Hydrogen in a hard sphere with a magnetic field

In atomic units and without spin, H = ½(p + A)² − 1/r, with A = 4(−y, x, 0), in the continuum ball r < 1, with ψ = 0 at its wall. Enclose E, the lowest level with L_z = −2 and odd parity in z. Levels are counted within that sector.

Bounds are rounded outwards (lower ones and floors down, upper ones up). Gaps come from the printed numbers.

Split off U = 8(x² + y²), which is at least 0 in the ball. The rest, including 4L_z, separates, and local energies bound its first levels:
level | orbital | at least
1 | 4f | 14.89
2 | 6h | 34.37
3 | 5f | 44.39

Try f = r³(1 − r)Y(3, −2), where Y(ℓ, m) are normalized spherical harmonics with Condon–Shortley signs.
  (x² + y²)Y(3, −2) = r²[(2/3)Y(3, −2) − (2√11/33)Y(5, −2)], and ⟨r²⟩ = 15/26.
With ⟨½p²⟩ = 55/2 and ⟨1/r⟩ = 11/8, E ≤ 27.5 − 1.375 − 8 + 40/13 ≤ 21.21, and the variance is 405.2. Temple's bound E ≥ ⟨H⟩ − variance/(ρ − ⟨H⟩) needs a floor ρ under level 2 but above ⟨H⟩, and 34.37 is one.

To raise it, replace U by sU, so that every level rises with s. A floor ρ for one level then stays valid at larger s. There, each negative root of (H − ρ)v = μ(H − ρ)²v in a basis gives a floor ρ + 1/μ for one of the levels below (Lehmann). With 56 polynomials, and each s chosen beforehand from their Ritz values:
s | floor used | new floors, from level 1 | seconds, given the matrices
1 | 44.39 for level 3 | 17.41, 36.83 | 0.009
With ρ = 36.83 as the floor for level 2, the single function f gives about 21.202 − 405.2/15.63, so E ≥ −5. Four orthogonal functions, each normalized, do better:
function | row of H | row of H² | coefficient
r³(1 − r)Y(3, −2) | 21.202, 12.624, −0.968, 0 | 854.701, 2020.972, −73.197, −41.682 | 100
r³(1 − r)(r − 3/4)Y(3, −2) | 12.624, 60.208, −0.504, −0.763 | 2020.972, 7826.408, −91.107, −169.872 | −26
r⁵(1 − r)Y(5, −2) | −0.968, −0.504, 46.270, 25.588 | −73.197, −91.107, 3897.455, 8022.387 | 4
r⁵(1 − r)(r − 13/16)Y(5, −2) | 0, −0.763, 25.588, 108.488 | −41.682, −169.872, 8022.387, 27445.717 | −1
That mixture has ⟨H⟩ ≈ 187010.668/10693 ≈ 17.489, ⟨H²⟩ ≈ 3314129.021/10693 ≈ 309.934 and variance 4.07, so 17.27 ≤ E ≤ 17.49.

Lehmann's lower bound is Temple's for the best mixture. Here it and Ritz's upper bound use polynomials in r, x, y and z that vanish at the wall, and Δ ≈ 19.4 is the distance to level 2.
degree | functions | Lehmann from 34.37 | Lehmann from 36.83 | Ritz | gap/Δ | seconds, given the matrices
4 | 1 | −10 | −5 | 22 | 1.4 | 0.008
5 | 2 | 17.24 | 17.27 | 17.48 | 0.011 | 0.006
6 | 4 | 17.32 | 17.346 | 17.442 | 0.0049 | 0.007
7 | 6 | 17.4077 | 17.4095 | 17.4140 | 2.3e-4 | 0.009
8 | 9 | 17.41282 | 17.41305 | 17.41343 | 2.0e-5 | 0.01
10 | 16 | 17.41336448 | 17.41336459 | 17.41336529 | 3.6e-8 | 0.01

The best function has ⟨x² + y²⟩ ≈ 0.307 (f has 0.385), and its largest weights are 0.9982 on Y(3, −2), 0.0017 on Y(5, −2) and 9.8e-7 on Y(7, −2) (uncertified).

Scaling the applied field:
factor | steps in s | level 2's floor before | after | lower | upper
0.1 | 0 | 41.57 | 41.57 | 22.1215 | 22.1216
0.3 | 0 | 39.97 | 39.97 | 20.7273 | 20.7274
0.7 | 0 | 36.77 | 36.77 | 18.5443 | 18.5444
1 | 1 | 34.37 | 36.83 | 17.4133 | 17.4134
1.3 | 1 | 31.97 | 36.08 | 16.6822 | 16.6823